A Peierls distortion of the t–J model on a branched chain with eight sites per cell at n = 1/2

Spin-½ electrons move on an infinite one-dimensional lattice with sites A, B, C, D, E, F, G and L in each cell, and the operators c are projected so that no site is doubly occupied. Each cell's bonds, with the far end's cell offset in brackets, are of three types:
  α: A–B, A–D, E–F, E–L
  β: A–C, E–G
  γ: C–G, G–C(1)
Coordination numbers are 3 for A, C, E and G, and 1 for B, D, F and L.

  H = Σ_bonds [−t T_ij + J(S_i·S_j − (1/4) n_i n_j)],

with T_ij = Σ_σ (c†_iσ c_jσ + h.c.), n_i = n_i↑ + n_i↓ and S_i the spin at i. Here t = 1 and J = 1. There are n = 1/2 electrons per site, or 4 per cell, and e is the ground-state energy per site. A static distortion multiplies t by 1 + u on C–G, and by 1 − u on G–C(1), at an elastic cost Ku² per site, with |u| ≤ 1. For which K does the minimum of Φ = e(u) + Ku² provably lie at u ≠ 0, and where?

Bounds on e, Φ and |u| are rounded outwards (lower ones down, upper ones up), and the limits on K down. Gaps come from the printed numbers.

Lower bounds come from Anderson's argument. In a symmetry-averaged state equivalent terms have equal means, so one cell of H − μ Σ n_i has the same mean as any cluster operator h with the same total coefficient for each type of term. That mean is at least the lowest level of h over all particle numbers. The equivalent sites are A ~ E, B ~ D ~ F ~ L and C ~ G. At u ≠ 0 only the symmetries that keep the distortion count, so some types split. The coefficients are optimized on the sites C0 E0 F0 G0 C1, and then on C0 E0 F0 G0 L0 A1 B1 C1 D1 G1, in 2 s a point. Sites are named by position, so B1 is site B of cell 1. Upper bounds are from matrix-product states of bond dimension up to 56. The gap between the two is given relative to the energy 0.6757 that the undistorted trial state gains over uncorrelated sites, filled at random. At u = 0 these have energy −0.0625.

At u = 0, with sites numbered from 1 as listed, the coefficients on five sites, at μ = −0.54, round to
  h = −4 T_23 − 2 T_24 − 2(T_14 + T_45)/2 + 4 S_2·S_3 + 2 S_2·S_4 + 2(S_1·S_4 + S_4·S_5)/2 − n_2 n_3 − 0.5 n_2 n_4 − 0.5(n_1 n_4 + n_4 n_5)/2 + 1.08 n_2 + 2.16 n_3 + 0.1(n_1 + n_5)/2 + 0.98 n_4.
With 0, 1, 2, … electrons the lowest levels are about 0.00, −3.11, −4.429, −4.433, −3.97, −1.85. The proved minimum gives e ≥ [−4.4331 − 0.54 × 4]/8 ≥ −0.8242. A separate certificate, not shown, has less rounded coefficients, and its own minimum over all particle numbers gives −0.8240.

At u = 0.5, the coefficients on five sites, at μ = −0.31, round to
  h = −4 T_23 − 2 T_24 − 1.5 T_14 − 0.5 T_45 + 4 S_2·S_3 + 2 S_2·S_4 + S_1·S_4 + S_4·S_5 − n_2 n_3 − 0.5 n_2 n_4 − 0.25 n_1 n_4 − 0.25 n_4 n_5 + 0.62 n_2 + 1.24 n_3 − 0.48 n_1 + 0.88 n_4 + 0.22 n_5.
The levels are about 0.00, −3.68, −5.498, −5.494, −5.25, −3.69. The proved minimum gives e ≥ [−5.4984 − 0.31 × 4]/8 = −0.8423. A separate certificate with less rounded coefficients gives −0.8420.

The table's other lower bounds, including all those on 10 sites, come from separate certificates that are not shown. Unless stated otherwise, what follows uses the better lower bound in each row.
u | lower bound, 5 sites | lower bound, 10 sites | upper bound | gap
0 | −0.8240 | −0.7467 | −0.7382 | 1.3%
0.1 | −0.8248 | −0.7478 | – | –
0.2 | −0.8269 | −0.7499 | −0.7408 | 1.3%
0.3 | −0.8306 | −0.7530 | −0.7440 | 1.3%
0.4 | −0.8356 | −0.7576 | −0.7484 | 1.4%
0.5 | −0.8420 | −0.7634 | −0.7540 | 1.4%
0.6 | −0.8495 | −0.7703 | −0.7607 | 1.4%
0.8 | −0.8673 | −0.7869 | −0.7768 | 1.5%
1 | −0.8881 | −0.8067 | – | –

The lattice distorts if some trial state has Φ below the lower bound at u = 0:
  u = 0.2: −0.7408 is too high
  u = 0.3: −0.7440 is too high
  u = 0.4: (−0.7467 + 0.7484)/0.4² proves it for K < 0.010
  u = 0.5: (−0.7467 + 0.7540)/0.5² proves it for K < 0.029
  u = 0.6: (−0.7467 + 0.7607)/0.6² proves it for K < 0.038
  u = 0.8: (−0.7467 + 0.7768)/0.8² proves it for K < 0.047
So u ≠ 0 for every K < 0.047. The bound from five sites would prove nothing. If the trial energy at u = 0 were exact, the limit would be 0.065.

A symmetry reverses u, and e is concave in u since H is linear in it. So between grid points e lies above the chords of the lower bounds. At K = 0.038 the best trial state has Φ ≤ −0.7768 + 0.038 × 0.8² ≤ −0.7524.
range of u | slope of the chord | Φ is at least | verdict
0 to 0.1 | −0.011 | −0.7475 | excluded
0.1 to 0.2 | −0.021 | −0.7484 | excluded
0.2 to 0.3 | −0.031 | −0.7496 | excluded
0.3 to 0.4 | −0.046 | −0.7516 | excluded
0.4 to 0.5 | −0.058 | −0.7539 | possible
0.5 to 0.6 | −0.069 | −0.7567 | possible
0.6 to 0.8 | −0.083 | −0.7626 | possible
0.8 to 1 | −0.099 | −0.7687 | possible
Solving for the crossings, and rounding outwards, leaves 0.43 ≤ |u| ≤ 1.

At K = 0.026, u = 0.8 gives Φ ≤ −0.7601, which leaves 0.57 ≤ |u| ≤ 1. At K = 0.08, u = 0 gives Φ ≤ −0.7382, which leaves |u| ≤ 0.74. At K = 0.2, u = 0 gives Φ ≤ −0.7382, which leaves |u| ≤ 0.27.